Rydberg blockade on a hexagonal orthobicupola, at detuning Δ = 1.5

Among 24 atoms, the blockaded pairs are the path 1–2–…–12, the path 13–14–…–18, the path 19–20–…–24, 1–12, 1–13, 1–19, 2–13, 2–19, 3–14, 3–20, 4–14, 4–20, 5–15, 5–21, 6–15, 6–21, 7–16, 7–22, 8–16, 8–22, 9–17, 9–23, 10–17, 10–23, 11–18, 11–24, 12–18, 12–24, 13–18, 19–24. No such pair may be doubly excited. In units of half the Rabi frequency, H = −Σ σˣᵢ − Δk on the allowed configurations, where k counts excited atoms and Δ = 1.5. Bound the lowest energy E₀.

Bounds, including those on Hψ/ψ, ⟨k⟩ and the cliques' levels, are rounded outwards (lower ones down, upper ones up). Widths come from the printed bounds.

Keeping the blockade only inside the cliques {1,2,19}, {3,4,20}, {5,6,21}, {7,8,22}, {9,10,23}, {11,12,24}, {13,18}, {14,15}, {16,17} enlarges the space, which can only lower the energy. Each clique is then a superatom whose drive grows as √size, with lowest level −(1.5 + √(2.25 + 4×3))/2 > −2.638 and −(1.5 + √(2.25 + 4×2))/2 > −2.351, so E₀ ≥ −6×2.638 − 3×2.351 = −22.881.

Off-diagonal elements are ≤ 0, so E₀ ≥ min Hψ/ψ for any ψ > 0 (Barta). The N(k) configurations with k excitations leave at most F(k) atoms free to be excited. Take ψ = 0.95ᵏ. Then Hψ/ψ (last column) is lowest for an excited set that leaves the most free:
k | N | such a set | its free atoms | F | −k/0.95 − 1.5k − 0.95F ≥
0 | 1 | {} | {1…24} | 24 | −22.8
1 | 24 | {1} | {3…11,14…18,20…24} | 19 | −20.61
2 | 228 | {1,18} | {3…10,14,15,16,20…24} | 16 | −20.31
3 | 1100 | {1,18,24} | {3…10,14,15,16,20,21,22} | 14 | −20.96
4 | 2886 | {1,10,18,24} | {3…8,14,15,16,20,21,22} | 12 | −21.62
5 | 4116 | {1,3,10,18,24} | {5,6,7,8,15,16,21,22} | 8 | −20.37
6 | 3050 | {1,5,14,18,20,24} | {7,8,9,10,16,22} | 6 | −21.02
7 | 1092 | {1,5,10,14,18,20,24} | {7,8,16,22} | 4 | −21.67
8 | 195 | {1,5,14,16,18,20,22,24} | {9,10} | 2 | −22.33
9 | 16 | {1,5,9,14,16,18,20,22,24} | {} | 0 | −22.98
So this ψ gives E₀ ≥ −22.98. From above, ψ = 1.2ᵏ weights the rows by N×1.44ᵏ ≈ 1, 34.6, 473, 3285, 12,409, 25,485, 27,194, 14,020, 3605, 426. The unrounded weights give ⟨k⟩ ≥ 5.543, so E₀ ≤ −(1.5 + 2/1.2)⟨k⟩ ≤ −17.55.

Now let ψ be any function of k. Barta gives E₀ ≥ −21.33 if every ratio r(k) = ψ(k+1)/ψ(k) has F(k)r(k) ≤ 21.33 − 1.5k − k/r(k−1). Rounding each down:
  r(0) = 21.33/24 → 0.8887
  r(1) = (21.33 − 1.5 − 1/0.8887)/19 → 0.9844
  r(2) = (21.33 − 3 − 2/0.9844)/16 → 1.0186
  r(3) = (21.33 − 4.5 − 3/1.0186)/14 → 0.9917
  r(4) = (21.33 − 6 − 4/0.9917)/12 → 0.9413
  r(5) = (21.33 − 7.5 − 5/0.9413)/8 → 1.0647
  r(6) = (21.33 − 9 − 6/1.0647)/6 → 1.1157
  r(7) = (21.33 − 10.5 − 7/1.1157)/4 → 1.1389
  r(8) = (21.33 − 12 − 8/1.1389)/2 → 1.1528
and finally 21.33 − 13.5 − 9/1.1528 ≈ 0.023 ≥ 0. This is a tridiagonal eigenproblem with squared off-diagonals (k+1)F(k) = 24, 38, 48, 56, 60, 48, 42, 32, 18. Rayleigh's upper bound replaces F(k) by its mean (k+1)N(k+1)/N(k), giving 24, 2²×228/24 ≈ 38.0, 3²×1100/228 ≈ 43.4, 4²×2886/1100 ≈ 42.0, 5²×4116/2886 ≈ 35.7, 6²×3050/4116 ≈ 26.7, 7²×1092/3050 ≈ 17.5, 8²×195/1092 ≈ 11.4, 9²×16/195 ≈ 6.65.

Or each excited atom brings its own factor:
atoms | neighbours | factor | true occupation ≈
1…12 | 1: {2,12,13,19} | 0.78 | 0.18
13…24 | 13: {1,2,14,18} | 1.11 | 0.39
Of the 12,708 configurations, none is worse than the first of these three:
  {3,7,11,13,15,17,19,21,23} excited, none free: −13.5 − 3/0.78 − 6/1.11 ≥ −22.752
  none excited, all free: −12×0.78 − 12×1.11 ≥ −22.680
  {3,7,12,13,15,19,21} excited, {9,10,17,23} free: −10.5 − 3/0.78 − 4/1.11 − 2×0.78 − 2×1.11 ≥ −21.730
So E₀ ≥ −22.752, against −22.98 with one factor.

Barta's and Rayleigh's bounds, each optimized separately, with parameters counted after symmetry and widths relative to the 5.6334 that driving provably gains below −13.5:
  ψ(k), from the two tridiagonal eigenvalues (9 parameters): [−21.3285, −17.7571], 63%
  a factor per excited atom (2 parameters): [−22.7308, −17.9324], 85%
  × a function of k (10 parameters, 0.1 s): [−21.1259, −18.0244], 55%
  × a factor per free atom (12 parameters, 0.2 s): [−19.6246, −18.9003], 13%
  × second-neighbour pair factors (17 parameters, 0.2 s): [−19.3611, −18.9366], 7.5%
  eigenvector (all 12,708 configurations): [−19.1335, −19.1334]

Eigenvectors also give E₀ ≥ −17.4731 at Δ = 1.25 and −20.8878 at 1.75. By concavity in Δ, the ground state's ⟨k⟩ lies between 4(19.1334 − 17.4731) = 6.6412 and 4(20.8878 − 19.1334) = 7.0176.